Where Temple's bound loses for ¹Σ⁺, ³Σ⁺ and ³Π in OLi⁹⁺ at R = 0.6 bohr

Two electrons move in the continuum around fixed nuclei: O and Li are a distance R apart, where R = 0.6. In atomic units Ĥ = h₁ + h₂ + 1/r₁₂, with h = −∇²/2 − 8/r_O − 3/r_Li. Energies omit the nuclear repulsion, 24/0.6 = 40. The point group is C∞v, of whose rotations about the z axis only multiples of 45° are used to sort the states. In each of the sectors ¹Σ⁺ (totally symmetric), ³Σ⁺ and ³Π (transforming like x), the levels are E₀ ≤ E₁ ≤ …, with each multiplet counted once. How is a trial function's residual spread over kinetic energy, and what does weighting it gain?

Bounds are rounded outwards (lower ones and ρ down, upper ones up), and gaps and percentages come from the printed numbers. Gaps, w and w·m are rounded up, and shares of ‖r‖² down.

Certified lower bounds on the levels of h include −37.056 (1σ), −16.504 (2σ), −12.183 (1π), −11.035 (3σ), −7.784 (4σ), −6.850 (2π) and −5.821 (3π). Their sums bound the levels of Ĥ, as the repulsion is positive. Bazley's projection, 1/r₁₂ ≥ (Q r₁₂ Q)⁻¹ with Q spanned by the pairs of 44 orbitals, restores part of it:

sector | some low configurations without repulsion | Bazley's E₀ ≥ | Bazley's E₁ ≥
¹Σ⁺ | (1σ)² −74.112, 1σ 2σ −53.560, 1σ 3σ −48.091 | −69.646 | −51.537
³Σ⁺ | 1σ 2σ −53.560, 1σ 3σ −48.091, 1σ 4σ −44.840 | −51.800 | −46.468
³Π | 1σ 1π −49.239, 1σ 2π −43.906, 1σ 3π −42.877 | −47.401 | −42.783

For a normalized ψ of K symmetrized correlated Gaussians, λ = ⟨Ĥ⟩ is an upper bound and r = (Ĥ − λ)ψ is the residual. If λ < ρ ≤ E₁, then (Ĥ − E₀)(Ĥ − ρ) ≥ 0, which gives Temple's E₀ ≥ λ − ‖r‖²/(ρ − λ). Even with half its kinetic energy, h is certified to stay above −72. So with T the electrons' kinetic energy and any s > 0, Ĥ + c ≥ (T + s)/2 for c = 144 + s/2. Dividing the product by Ĥ + c discounts the residual's short wavelengths, and gives the weighted bound E₀ ≥ λ − μ(ρ + c)/(ρ − λ) for a certified μ ≥ 2⟨r|(T + s)⁻¹|r⟩. Both norms are rounded up far enough to cover the rounding of λ.

Both norms come from m(t) = ⟨r|exp(−tT)|r⟩, in which kinetic energies above about 1/t are damped: ‖r‖² = m(0), and μ must be at least 2∫exp(−st)m(t)dt over t > 0. That integrand is convex, so trapezoids overestimate it, and any μ ≥ Σ w·m will do. The weight w is exp(−st) times the lengths of the intervals beside t, with 2/s for the unbounded one. Each sector's first table has m for several bases, and that sum for the largest, all rounded up. Its second compares some smaller bases' gaps with their error, estimated by the height δ of their λ above the best one.

¹Σ⁺ has ρ = −51.54, s = 50 and c = 169:

t | m, K = 8 | m, K = 32 | m, K = 128 | w | w·m
0 | 656 | 102 | 20.7 | 5.00×10⁻⁸ | 1.04×10⁻⁶
5×10⁻⁸ | not computed | not computed | 1.78 | 2.00×10⁻⁷ | 3.56×10⁻⁷
2×10⁻⁷ | not computed | not computed | 0.375 | 9.50×10⁻⁷ | 3.57×10⁻⁷
1×10⁻⁶ | not computed | 13.1 | 0.104 | 4.80×10⁻⁶ | 5.00×10⁻⁷
5×10⁻⁶ | not computed | 3.99 | 0.0322 | 1.90×10⁻⁵ | 6.12×10⁻⁷
2×10⁻⁵ | 171 | 1.88 | 0.0109 | 9.50×10⁻⁵ | 1.04×10⁻⁶
0.0001 | 39.6 | 0.656 | 0.00316 | 0.000478 | 1.52×10⁻⁶
0.0005 | 10.3 | 0.149 | 0.000807 | 0.00186 | 1.51×10⁻⁶
0.002 | 2.93 | 0.0383 | 0.000181 | 0.00860 | 1.56×10⁻⁶
0.01 | 0.425 | 0.00616 | 1.80×10⁻⁵ | 0.0292 | 5.26×10⁻⁷

The sum is at most 9.03×10⁻⁶. With μ = 9.03×10⁻⁶ and λ = −69.2749267 the gap is 9.03×10⁻⁶·117.46/17.7349267 ≤ 0.0000599, against Temple's 20.7/17.7349267 ≤ 1.17. So E₀ ∈ [−69.2749866, −69.2749267].

K | λ | δ | ‖r‖² | μ | Temple gap/δ | weighted gap/δ
1 | −63.417 | 5.86 | 2330 | 10.1 | 33 | 17
2 | −67.885 | 1.39 | 2050 | 2.82 | 90 | 15
4 | −68.920 | 0.355 | 1400 | 0.747 | 227 | 14
8 | −69.231 | 0.0439 | 656 | 0.106 | 845 | 16

³Σ⁺ has ρ = −46.47, s = 50 and c = 169:

t | m, K = 16 | m, K = 64 | m, K = 256 | w | w·m
0 | 305 | 55.0 | 18.0 | 5.00×10⁻⁸ | 9.00×10⁻⁷
5×10⁻⁸ | not computed | not computed | 3.57 | 2.00×10⁻⁷ | 7.14×10⁻⁷
2×10⁻⁷ | not computed | not computed | 0.754 | 9.50×10⁻⁷ | 7.17×10⁻⁷
1×10⁻⁶ | not computed | 9.04 | 0.172 | 4.80×10⁻⁶ | 8.26×10⁻⁷
5×10⁻⁶ | not computed | 3.65 | 0.0519 | 1.90×10⁻⁵ | 9.87×10⁻⁷
2×10⁻⁵ | 66.8 | 1.27 | 0.0193 | 9.50×10⁻⁵ | 1.84×10⁻⁶
0.0001 | 26.8 | 0.325 | 0.00625 | 0.000478 | 2.99×10⁻⁶
0.0005 | 8.93 | 0.0842 | 0.00190 | 0.00186 | 3.54×10⁻⁶
0.002 | 2.60 | 0.0208 | 0.000502 | 0.00860 | 4.32×10⁻⁶
0.01 | 0.469 | 0.00316 | 6.52×10⁻⁵ | 0.0292 | 1.91×10⁻⁶

The sum is at most 1.88×10⁻⁵. With μ = 1.88×10⁻⁵ and λ = −51.776783 the gap is 1.88×10⁻⁵·122.53/5.306783 ≤ 0.000435, against Temple's 18.0/5.306783 ≤ 3.40. So E₀ ∈ [−51.777218, −51.776783].

K | λ | δ | ‖r‖² | μ | Temple gap/δ | weighted gap/δ
2 | −50.038 | 1.74 | 1280 | 2.55 | 206 | 50
4 | −51.092 | 0.685 | 904 | 0.817 | 286 | 32
8 | −51.540 | 0.237 | 633 | 0.349 | 527 | 36
16 | −51.735 | 0.0418 | 305 | 0.0780 | 1386 | 43

³Π has ρ = −42.79, s = 50 and c = 169 (its Gaussians also reach ³Φ, which Bazley's bound puts above −40.142):

t | m, K = 16 | m, K = 64 | m, K = 256 | w | w·m
0 | 187 | 45.7 | 18.5 | 2.00×10⁻⁷ | 3.70×10⁻⁶
2×10⁻⁷ | not computed | not computed | 1.07 | 1.00×10⁻⁶ | 1.07×10⁻⁶
1×10⁻⁶ | not computed | 3.88 | 0.220 | 4.80×10⁻⁶ | 1.06×10⁻⁶
5×10⁻⁶ | 50.1 | 1.09 | 0.0606 | 1.90×10⁻⁵ | 1.16×10⁻⁶
2×10⁻⁵ | 16.3 | 0.406 | 0.0239 | 9.50×10⁻⁵ | 2.28×10⁻⁶
0.0001 | 5.63 | 0.140 | 0.00819 | 0.000478 | 3.92×10⁻⁶
0.0005 | 2.21 | 0.0501 | 0.00261 | 0.00186 | 4.86×10⁻⁶
0.002 | 0.754 | 0.0178 | 0.000917 | 0.00860 | 7.89×10⁻⁶
0.01 | 0.171 | 0.00335 | 0.000196 | 0.0292 | 5.73×10⁻⁶

The sum is at most 3.17×10⁻⁵. With μ = 3.17×10⁻⁵ and λ = −47.369204 the gap is 3.17×10⁻⁵·126.21/4.579204 ≤ 0.000874, against Temple's 18.5/4.579204 ≤ 4.05. So E₀ ∈ [−47.370078, −47.369204].

K | λ | δ | ‖r‖² | μ | Temple gap/δ | weighted gap/δ
2 | −46.003 | 1.37 | 1150 | 2.07 | 261 | 59
4 | −47.006 | 0.363 | 827 | 0.620 | 540 | 51
8 | −47.281 | 0.0882 | 423 | 0.143 | 1068 | 46
16 | −47.356 | 0.0132 | 187 | 0.0217 | 3103 | 45

At most 2.72 m(t) of ‖r‖² can lie at kinetic energies T < 1/t, so the rest lies higher. That share is shown for the largest basis, using a lower bound on its ‖r‖². The table also gives the factors by which the error and the two norms fall as K grows, and the enclosure's width relative to the ionization energy (the ion's ground energy, from a separate trial function, less this level's upper bound: −37.048 + 69.274 = 32.226 for ¹Σ⁺, −37.048 + 51.776 = 14.728 for ³Σ⁺, −37.048 + 47.369 = 10.321 for ³Π).

sector | share of ‖r‖² | K | δ falls by | μ by | ‖r‖² by | width | seconds for the largest basis
¹Σ⁺ | 1 − 2.72·1.78/20.6 ≥ 76% at T > 20000000 | 2 → 8 | 32 | 27 | 3.1 | 0.00019% | 6.1
³Σ⁺ | 1 − 2.72·0.754/17.9 ≥ 88% at T > 5000000 | 4 → 16 | 16 | 10 | 3.0 | 0.0030% | 21
³Π | 1 − 2.72·1.07/18.3 ≥ 84% at T > 5000000 | 4 → 16 | 28 | 29 | 4.4 | 0.0085% | 30